Two electrons in an oblate quantum dot

Two electrons in a trap with frequencies 1, 1 and 1.8 have the relative Hamiltonian H = p² + ¼[x² + y² + 3.24z²] + λ/r on ℝ³, in oscillator units, with λ = 9. E₁ ≤ E₂ ≤ … are its singlet levels that are even in z, with angular momentum 0 about that axis.

Bounds, including ρ, are rounded outwards (lower ones down, upper ones up). Gaps come from the printed numbers.

At λ = 0, the levels 1.8(i + ½) + (j + 1), with i even and j = 0, 2, …, begin with 1.9 at (0, 0), 3.9 at (0, 2), 5.5 at (2, 0), 5.9 at (0, 4), 7.5 at (2, 2), 7.9 at (0, 6), 9.1 at (4, 0), 9.5 at (2, 4), 9.9 at (0, 8) and 11.1 at (4, 2). The tangent 9/r ≥ 13.5/2.7 − 4.5r²/2.7³ takes 0.9145 off each squared trap frequency, leaving modes 1.5250 and 0.2924. So E₁ ≥ 6.054 from 5.0000 + 0.5 × 1.5250 + 1 × 0.2924 and E₂ ≥ 6.639 from 5.0000 + 0.5 × 1.5250 + 3 × 0.2924.

Trial functions are rᵏ Y(l, m = 0) exp(−0.325r²), with θ the angle from the z axis and |l| ≤ k ≤ D. H sends rᵏ to [l(l + 1) − k(k + 1)]rᵏ⁻² + λrᵏ⁻¹ + (1.3k + 1.95)rᵏ + (−0.1725 + 0.56 cos²θ)rᵏ⁺², and between l = 0, 2 and 4, cos²θ has diagonal 1/3, 11/21, 39/77 and couplings √(4/45) and √(16/245).

Levels rise with λ, and if Eₙ₊₁ ≥ ρ, a state with mean η < ρ and variance σ² proves Eₙ ≥ η − σ²/(ρ − η). So start from E₁₀ ≥ 11.1, and raise λ while the Ritz value of E₉ (D = 28) stays under that.
λ | Ritz values just below η | η − σ²/(ρ − η) | from here on
2.5 | 8.54, 9.08, 10.23, 10.46 | 10.9989 − (4.4×10⁻¹¹)/(11.1 − 10.9989) | E₉ ≥ 10.998
3.75 | 7.86, 9.02, 9.66, 10.71 | 10.9508 − (3.1×10⁻¹²)/(10.998 − 10.9508) | E₈ ≥ 10.95
4.25 | 7.58, 8.10, 9.21, 9.88 | 10.8852 − (9.7×10⁻¹³)/(10.95 − 10.8852) | E₇ ≥ 10.885
6.5 | 7.29, 8.52, 9.10, 10.03 | 10.8392 − (6.6×10⁻¹²)/(10.885 − 10.8392) | E₆ ≥ 10.839
8.5 | 6.52, 8.13, 9.31, 9.91 | 10.7439 − (6.0×10⁻¹³)/(10.839 − 10.7439) | E₅ ≥ 10.743
9 | 6.72, 8.33, 9.50 | 10.1057 − (3.2×10⁻¹³)/(10.743 − 10.1057) | E₄ ≥ 10.105

At λ = 9, take ρ = 10.105. On the lowest three Ritz vectors, each negative eigenvalue μ of H − ρ against (H − ρ)² gives one of Lehmann's lower bounds ρ + 1/μ, from E₃ down. E₁'s gap is relative to its Coulomb shift 4.82.
D | functions | E₃ | E₂ | E₁ | σ² for E₁ | gap | time
4 | 9 | [8.51, 9.75] | [6.76, 8.67] | [4.78, 6.76] | 0.24 | 41% | 10 ms
6 | 16 | [8.98, 9.56] | [8.06, 8.38] | [6.7096, 6.7185] | 0.023 | 0.18% | 10 ms
8 | 25 | [9.38, 9.52] | [8.307, 8.333] | [6.71539, 6.71586] | 0.0015 | 0.0098% | 10 ms
12 | 49 | [9.5026, 9.5037] | [8.32834, 8.32848] | [6.7157112, 6.7157124] | 3.9×10⁻⁶ | 2.5×10⁻⁵% | 20 ms
16 | 81 | [9.5035984, 9.5036027] | [8.32845490, 8.32845526] | [6.715712101, 6.715712104] | 6.9×10⁻⁹ | 6.2×10⁻⁸% | 40 ms
Neither 3.9 nor 6.639 could have served as Temple's ρ for E₁. E₁'s trial state has weights 0.7321, 0.2398, 0.0262, 0.0018, 0.0001 in l = 0, 2, 4, 6, 8, and under 0.0001 in each other l.